Borromean windows of ABCD and its parts, in hollow wells

Particles move in the three-dimensional continuum at zero total momentum, with H = Σkᵢpᵢ² + gΣxᵢⱼ v(rᵢⱼ), p = −i∇ and v(r) = −r exp(−r). Here k = ħ²/2m is 1/2 for A, 1/5 for B, 1 for C and 1 for D, and x is 1 for AB, 1.8 for AC, 2.1 for AD, 0 for BC, 1.4 for BD and 2.9 for CD. For ABC, ABD, ACD, BCD and ABCD, numbered as written, bound the critical g above which H has negative spectrum. Which can be bound while none of their parts is?

Bounds are rounded outwards (lower ones down, upper ones up), which can only narrow a proved window. The table's ratios come from the printed bounds, and are also rounded outwards.

Counting nodes at zero energy shows that p² + gv first binds at g₀ ∈ [0.67668, 0.67669]. So a pair binds at g₀(kᵢ + kⱼ)/x, which is in [0.4736, 0.4737] for AB, [0.5639, 0.5640] for AC, [0.4833, 0.4834] for AD, [0.5800, 0.5801] for BD and [0.4666, 0.4667] for CD.
If the kinetic energy T is at least Σaᵢⱼpᵢⱼ², with each pᵢⱼ conjugate to rᵢⱼ, then H ≥ 0 for g ≤ g₀ min(a/x). The naive shares (kᵢ + kⱼ)/(number of bodies − 1) drop each pair's overall motion, and Hall and Post's (kᵢ + kⱼ)(mᵢ + mⱼ)/Σm do not. Better still, take a simplex with squared edges Dᵢⱼ, put (Dⱼₗ − Dᵢₗ)/2Dᵢⱼ of each spectator's pₗ into pᵢⱼ, match T whenever pᵢ = −pⱼ and the rest vanish, and tune D until a is nearly proportional to x. Shares and their equations are exact rationals, used unrounded, and decimals of a/x are rounded down. In the other direction, a trial state has negative energy above g = ⟨T⟩/⟨−Σxv⟩.

ABC. For AB and AC, the naive a/x = (7/20, 5/12) gives 0.2368, and Hall and Post's (0.6125, 5/16) gives only 0.2114. Edges D₁₂ = 40, D₁₃ = 359 and D₂₃ = 351 give p₁₂ = (p₁ − p₂)/2 − (1/10)p₃, p₁₃ = (p₁ − p₃)/2 + (311/718)p₂ and p₂₃ = (p₂ − p₃)/2 + (319/702)p₁. Matching needs
a₁₂ + 0.0045 a₁₃ + 0.0021 a₂₃ ≈ 0.7
(9/25) a₁₂ + a₁₃ + 0.9109 a₂₃ ≈ 1.5
(4/25) a₁₂ + 0.8708 a₁₃ + a₂₃ ≈ 1.2
so T ≈ 0.6944 p₁₂² + 1.248 p₁₃² + 0.002075 p₂₃². Now a/x ≥ (0.6944, 0.6933), and nothing binds up to 0.4691. A Gaussian with ⟨r²⟩ ≈ (24.0, 46.6, 53.2) has ⟨T⟩ ≤ 0.1295 and ⟨Σxv⟩ ≤ −0.1785, so its energy is negative from g = 0.7255.

ABD. For AB, AD and BD, the naive a/x = (7/20, 5/14, 3/7) gives 0.2368, and Hall and Post's (0.6125, 0.2678, 9/14) gives only 0.1812. Edges D₁₂ = 40, D₁₃ = 60 and D₂₃ = 56 give p₁₂ = (p₁ − p₂)/2 − (1/20)p₃, p₁₃ = (p₁ − p₃)/2 + (2/15)p₂ and p₂₃ = (p₂ − p₃)/2 + (5/28)p₁. Matching needs
a₁₂ + 0.1344 a₁₃ + 0.1033 a₂₃ ≈ 0.7
0.3025 a₁₂ + a₁₃ + 0.4605 a₂₃ ≈ 1.5
0.2025 a₁₂ + 0.4011 a₁₃ + a₂₃ ≈ 1.2
so T ≈ 0.4899 p₁₂² + 1.036 p₁₃² + 0.6851 p₂₃². Now a/x ≥ (0.4898, 0.4934, 0.4893), and nothing binds up to 0.3310. A Gaussian with ⟨r²⟩ ≈ (26.0, 36.4, 34.3) has ⟨T⟩ ≤ 0.1515 and ⟨Σxv⟩ ≤ −0.3081, so its energy is negative from g = 0.4918.

ACD. For AC, AD and CD, the naive a/x = (5/12, 5/14, 10/29) gives 0.2333, and Hall and Post's (5/8, 15/28, 10/29) gives 0.2333. Edges D₁₂ = 28, D₁₃ = 26 and D₂₃ = 30 give p₁₂ = (p₁ − p₂)/2 + (1/14)p₃, p₁₃ = (p₁ − p₃)/2 + (1/26)p₂ and p₂₃ = (p₂ − p₃)/2 − (1/30)p₁. Matching needs
a₁₂ + 0.2130 a₁₃ + 0.2844 a₂₃ ≈ 1.5
(9/49) a₁₂ + a₁₃ + 0.2178 a₂₃ ≈ 1.5
(16/49) a₁₂ + 0.2899 a₁₃ + a₂₃ ≈ 2
so T ≈ 0.8781 p₁₂² + 1.031 p₁₃² + 1.414 p₂₃². Now a/x ≥ (0.4878, 0.4908, 0.4877), and nothing binds up to 0.3300. A Gaussian with ⟨r²⟩ ≈ (32.3, 30.5, 34.3) has ⟨T⟩ ≤ 0.2300 and ⟨Σxv⟩ ≤ −0.4718, so its energy is negative from g = 0.4875.

BCD. For BD and CD, the naive a/x = (3/7, 10/29) gives 0.2333, and Hall and Post's (36/49, 0.1970) gives only 0.1333. Edges D₁₂ = 50, D₁₃ = 42 and D₂₃ = 33 give p₁₂ = (p₁ − p₂)/2 − (9/100)p₃, p₁₃ = (p₁ − p₃)/2 − (17/84)p₂ and p₂₃ = (p₂ − p₃)/2 − (4/33)p₁. Matching needs
a₁₂ + 0.4933 a₁₃ + 0.3859 a₂₃ ≈ 1.2
0.3481 a₁₂ + a₁₃ + 0.1435 a₂₃ ≈ 1.2
0.1681 a₁₂ + 0.0886 a₁₃ + a₂₃ ≈ 2
so T ≈ 0.004546 p₁₂² + 0.9233 p₁₃² + 1.917 p₂₃². Now a/x ≥ (0.6595, 0.6611), and nothing binds up to 0.4462. A Gaussian with ⟨r²⟩ ≈ (43.7, 35.2, 31.4) has ⟨T⟩ ≤ 0.1969 and ⟨Σxv⟩ ≤ −0.2982, so its energy is negative from g = 0.6603.

ABCD. For AB, AC, AD, BD and CD, the naive a/x = (7/30, 5/18, 5/21, 2/7, 0.2298) gives 0.1555, and Hall and Post's (0.5444, 5/18, 5/21, 4/7, 0.1532) gives only 0.1036. Edges D₁₂ = 58, D₁₃ = 100, D₁₄ = 75, D₂₃ = 106, D₂₄ = 75 and D₃₄ = 108 give p₁₂ = (p₁ − p₂)/2 + (3/58)p₃, p₁₃ = (p₁ − p₃)/2 + (6/25)p₂ + (33/200)p₄, p₁₄ = (p₁ − p₄)/2 + (17/150)p₂ + (4/75)p₃, p₂₃ = (p₂ − p₃)/2 + (21/106)p₁ + (33/212)p₄, p₂₄ = (p₂ − p₄)/2 + (17/150)p₁ + (1/75)p₃ and p₃₄ = (p₃ − p₄)/2 − (25/216)p₁ − (31/216)p₂. Matching needs
a₁₂ + 0.0676 a₁₃ + 0.1495 a₁₄ + 0.0911 a₂₃ + 0.1495 a₂₄ + 0.00077 a₃₄ ≈ 0.7
0.2010 a₁₂ + a₁₃ + 0.1995 a₁₄ + 0.4874 a₂₃ + 0.01 a₂₄ + 0.3791 a₃₄ ≈ 1.5
(1/4) a₁₂ + 0.1122 a₁₃ + a₁₄ + 0.0018 a₂₃ + 0.3762 a₂₄ + 0.1477 a₃₄ ≈ 1.5
0.3044 a₁₂ + 0.5476 a₁₃ + 0.0036 a₁₄ + a₂₃ + 0.2368 a₂₄ + 0.4141 a₃₄ ≈ 1.2
(1/4) a₁₂ + 0.0056 a₁₃ + 0.3762 a₁₄ + 0.1186 a₂₃ + a₂₄ + 0.1271 a₃₄ ≈ 1.2
0.0027 a₁₂ + 0.4422 a₁₃ + 0.3062 a₁₄ + 0.4299 a₂₃ + 0.2635 a₂₄ + a₃₄ ≈ 2
so T ≈ 0.4235 p₁₂² + 0.7625 p₁₃² + 0.9039 p₁₄² + 0.001185 p₂₃² + 0.5936 p₂₄² + 1.228 p₃₄². Now a/x ≥ (0.4235, 0.4235, 0.4304, 0.4240, 0.4234), and nothing binds up to 0.2865. A Gaussian with ⟨r²⟩ ≈ (24.9, 36.6, 29.9, 40.4, 30.9, 39.0) has ⟨T⟩ ≤ 0.2678 and ⟨Σxv⟩ ≤ −0.6281, so its energy is negative from g = 0.4264.

Sums of correlated Gaussians (their number and time in brackets) give upper bounds. A cluster also has negative spectrum once any part of it does, which gives the better upper bound 0.4737 for ABC (from AB) and 0.4667 for BCD (from CD). The last column is the critical g relative to the g at which one of the cluster's pairs first binds, so it is at most 1.
cluster | critical g ≥ | ≤, small basis | ≤, large basis | ratio
ABC | 0.4691 | 0.4770 (8, 0.1 s) | 0.4747 (32, 0.7 s) | [0.990, 1.000]
ABD | 0.3310 | 0.4022 (8, 0.1 s) | 0.3969 (32, 0.7 s) | [0.698, 0.839]
ACD | 0.3300 | 0.4000 (8, 0.09 s) | 0.3945 (32, 0.8 s) | [0.707, 0.846]
BCD | 0.4462 | 0.4682 (8, 0.2 s) | 0.4670 (32, 0.6 s) | [0.956, 1.000]
ABCD | 0.2865 | 0.3642 (10, 0.2 s) | 0.3583 (48, 2.9 s) | [0.613, 0.768]
For ABC no window below the pair's 0.4736 is proved. ABD is bound with no bound part for 0.3969 < g ≤ 0.4736. ACD is bound with no bound part for 0.3945 < g ≤ 0.4666. For BCD no window below the pair's 0.4666 is proved. ABCD has negative spectrum before any pair does, but ACD is only excluded up to 0.3300, so which of them binds first is undecided.